Testing the pair occupations of five fermion modes

Let pᵢ = ⟨nᵢ⟩ and pᵢⱼ = ⟨nᵢnⱼ⟩, in percent. Does any state, with any mixture of particle numbers, have these values?
  (a) p₁ = 15, p₂ = 55, p₃ = 70, p₄ = 50, p₅ = 50, p₁₂ = 0, p₁₃ = 15, p₁₄ = 5, p₁₅ = 5, p₂₃ = 35, p₂₄ = 15, p₂₅ = 35, p₃₄ = 40, p₃₅ = 20, p₄₅ = 30
  (b) p₁ = 56, p₂ = 64, p₃ = 54, p₄ = 0, p₅ = 60, p₁₂ = 32, p₁₃ = 24, p₁₄ = 0, p₁₅ = 34, p₂₃ = 18, p₂₄ = 0, p₂₅ = 34, p₃₄ = 0, p₃₅ = 26, p₄₅ = 0
  (c) p₁ = 78, p₂ = 60, p₃ = 64, p₄ = 40, p₅ = 42, p₁₂ = 38, p₁₃ = 42, p₁₄ = 40, p₁₅ = 42, p₂₃ = 34, p₂₄ = 22, p₂₅ = 12, p₃₄ = 30, p₃₅ = 42, p₄₅ = 30
  (d) p₁ = 35, p₂ = 50, p₃ = 75, p₄ = 75, p₅ = 65, p₁₂ = 30, p₁₃ = 20, p₁₄ = 30, p₁₅ = 20, p₂₃ = 35, p₂₄ = 40, p₂₅ = 25, p₃₄ = 60, p₃₅ = 65, p₄₅ = 50

(a) A two-body density matrix must obey the N-representability conditions D, G and Q. Their diagonal parts say that a pair's four outcomes have nonnegative probabilities, pᵢⱼ, pᵢ − pᵢⱼ, pⱼ − pᵢⱼ and 100 − pᵢ − pⱼ + pᵢⱼ:
modes | both | first only | second only | neither
1 2 | 0 | 15 | 55 | 30
1 3 | 15 | 0 | 55 | 30
1 4 | 5 | 10 | 45 | 40
1 5 | 5 | 10 | 45 | 40
2 3 | 35 | 20 | 35 | 10
2 4 | 15 | 40 | 35 | 10
2 5 | 35 | 20 | 15 | 30
3 4 | 40 | 30 | 10 | 20
3 5 | 20 | 50 | 30 | 0
4 5 | 30 | 20 | 20 | 30
For three modes, the unknown ⟨nᵢnⱼnₖ⟩ cancels between opposite outcomes. All three agree with probability 100 − pᵢ − pⱼ − pₖ + pᵢⱼ + pᵢₖ + pⱼₖ (the T1 condition), and i alone differs with pᵢ − pᵢⱼ − pᵢₖ + pⱼₖ (T2):
modes | agree | each alone differs
1 2 3 | 10 | 35, 35, 20
1 2 4 | 0 | 25, 45, 30
1 2 5 | 20 | 45, 25, 10
1 3 4 | 25 | 35, 20, 20
1 3 5 | 5 | 15, 40, 40
1 4 5 | 25 | 35, 20, 20
2 3 4 | 15 | 45, 10, 30
2 3 5 | 15 | 5, 50, 30
2 4 5 | 25 | 35, 40, 0
3 4 5 | 20 | 40, 0, 40

All pass, and a mixture of occupations has these values: 10% 00011, 20% 00110, 20% 01001, 20% 01100, 15% 01111, 10% 10100, 5% 10111.

(b) For pairs:
modes | both | first only | second only | neither
1 2 | 32 | 24 | 32 | 12
1 3 | 24 | 32 | 30 | 14
1 4 | 0 | 56 | 0 | 44
1 5 | 34 | 22 | 26 | 18
2 3 | 18 | 46 | 36 | 0
2 4 | 0 | 64 | 0 | 36
2 5 | 34 | 30 | 26 | 10
3 4 | 0 | 54 | 0 | 46
3 5 | 26 | 28 | 34 | 12
4 5 | 0 | 0 | 60 | 40
For triples:
modes | agree | each alone differs
1 2 3 | 0 | 18, 38, 44
1 2 4 | 12 | 24, 32, 32
1 2 5 | 20 | 24, 32, 24
1 3 4 | 14 | 32, 30, 24
1 3 5 | 14 | 24, 38, 24
1 4 5 | 18 | 22, 34, 26
2 3 4 | 0 | 46, 36, 18
2 3 5 | 0 | 38, 44, 18
2 4 5 | 10 | 30, 34, 26
3 4 5 | 12 | 28, 26, 34

All pass, and a mixture of occupations has these values: 12% 00101, 14% 01001, 18% 01100, 10% 10100, 14% 10101, 12% 11000, 20% 11001.

(c) For pairs:
modes | both | first only | second only | neither
1 2 | 38 | 40 | 22 | 0
1 3 | 42 | 36 | 22 | 0
1 4 | 40 | 38 | 0 | 22
1 5 | 42 | 36 | 0 | 22
2 3 | 34 | 26 | 30 | 10
2 4 | 22 | 38 | 18 | 22
2 5 | 12 | 48 | 30 | 10
3 4 | 30 | 34 | 10 | 26
3 5 | 42 | 22 | 0 | 36
4 5 | 30 | 10 | 12 | 48
For triples:
modes | agree | each alone differs
1 2 3 | 12 | 32, 30, 26
1 2 4 | 22 | 22, 40, 16
1 2 5 | 12 | 10, 52, 26
1 3 4 | 30 | 26, 32, 12
1 3 5 | 42 | 36, 22, 0
1 4 5 | 52 | 26, 12, 10
2 3 4 | 22 | 34, 22, 22
2 3 5 | 22 | 56, 0, 22
2 4 5 | 22 | 56, 0, 22
3 4 5 | 56 | 22, 22, 0

All pass, and a mixture of occupations has these values: 22% 01100, 10% 10000, 12% 10101, 18% 10111, 16% 11000, 10% 11010, 12% 11111.

(d) For pairs:
modes | both | first only | second only | neither
1 2 | 30 | 5 | 20 | 45
1 3 | 20 | 15 | 55 | 10
1 4 | 30 | 5 | 45 | 20
1 5 | 20 | 15 | 45 | 20
2 3 | 35 | 15 | 40 | 10
2 4 | 40 | 10 | 35 | 15
2 5 | 25 | 25 | 40 | 10
3 4 | 60 | 15 | 15 | 10
3 5 | 65 | 10 | 0 | 25
4 5 | 50 | 25 | 15 | 10
For triples:
modes | agree | each alone differs
1 2 3 | 25 | 20, 5, 50
1 2 4 | 40 | 15, 10, 35
1 2 5 | 25 | 10, 15, 50
1 3 4 | 25 | 45, 25, 5
1 3 5 | 30 | 60, 10, 0
1 4 5 | 25 | 35, 15, 25
2 3 4 | 35 | 35, 20, 10
2 3 5 | 35 | 55, 0, 10
2 4 5 | 25 | 35, 10, 30
3 4 5 | 60 | 0, 30, 10

All pass, and a mixture of occupations has these values: 10% 00000, 35% 00111, 10% 01101, 10% 01110, 5% 10101, 15% 11010, 15% 11111.